Four particles with a power-law potential in one dimension: the lowest level of each permutation symmetry

Four particles of equal mass move in the one-dimensional continuum at zero total momentum, with H = Σpᵢ²/2m + Σv(rᵢⱼ) over 6 pairs and v(r) = r⁶. Units are ħ = m = 1. Functions of their positions are sorted by Young diagrams, from the symmetric [4] to the antisymmetric [1,1,1,1]. Bound the bottom E of the spectrum for each diagram. Which orderings follow?

Bounds and ranges are rounded outwards (lower ends down, upper ends up). Gaps come from the printed numbers.

Pairs. At zero total momentum H is the sum over pairs of ap² + v with a = 2/4 (Hall–Post), so an even pair is above that operator's lowest even level, and an odd pair above its lowest odd one. These are at least 0.680 and 2.579. On average, even pairs outnumber odd ones by the diagram's content, Σ(column − row).
Stars. H is also half the sum, over each choice of a central particle, of the others moving independently around it in ap² + v with a = 1/3 (Lévy-Leblond). They must fill its levels as if each column of the diagram were one kind of fermion. Let Fₙ be the sum of the lowest n, and F′ₙ the same for particles that must vanish at the centre, which see each odd level twice. A column of length n then contributes [(4 − n)Fₙ + nF′ₙ₋₁]/2. The lowest states are at or above 0.502, 1.903, 3.980 and 6.551.
diagram | content | even, odd pairs | pairs: E ≥ | star sum | stars: E ≥
[4] | 6 | 6, 0 | 4.08 | 6 F₁ | 3.01
[3,1] | 2 | 4, 2 | 7.87 | F₂ + F′₁ + 3 F₁ | 5.81
[2,2] | 0 | 3, 3 | 9.77 | 2 F₂ + 2 F′₁ | 8.61
[2,1,1] | −2 | 2, 4 | 11.67 | 0.5 F₃ + 1.5 F′₂ + 1.5 F₁ | 9.65
[1,1,1,1] | −6 | 0, 6 | 15.47 | 2 F′₃ | 20.71
Stars beat pairs for [1,1,1,1].

Upper bounds come from one determinant for each column, a product that has exactly that symmetry because the columns fill nested sets of oscillator orbitals, the lowest being exp(−r²/2s). With Q quanta, their internal kinetic energy is (Q + 1.5)/2s, and their potential energy is a sum of Talmi integrals Iₖ, the means of v in the densities r²ᵏ exp(−r²/2s). As v is convex in r², any tangent α + λr² lies below it, and that solvable problem bounds E from the same side (envelope theory). The gap to the best lower bound is relative to the trial state's kinetic energy.
diagram | Q | ⟨V⟩ | s | E ≤ | envelope: E ≥ | gap
[4] | 0 | 6I₀ | 0.23 | 4.36 | 2.21 | 8.6%
[3,1] | 1 | 4I₀ + 2I₁ | 0.198 | 8.41 | 4.76 | 8.6%
[2,2] | 2 | (11/4)I₀ + (5/2)I₁ + (3/4)I₂ | 0.181 | 12.88 | 7.88 | 32%
[2,1,1] | 3 | (15/8)I₀ + (33/8)I₁ − (15/8)I₂ + (15/8)I₃ | 0.159 | 18.86 | 11.50 | 51%
[1,1,1,1] | 6 | (475/64)I₁ − (159/16)I₂ + (465/32)I₃ − (175/16)I₄ + (315/64)I₅ | 0.131 | 38.07 | 24.74 | 47%

What follows. The bounds order 9 of the 10 pairs of diagrams, through chains of these steps: [4] is below [3,1]; [3,1] is below [2,2] and [2,1,1]; [2,2] and [2,1,1] are below [1,1,1,1]. The step from [4] to [3,1] costs between 3.51 and 4.33.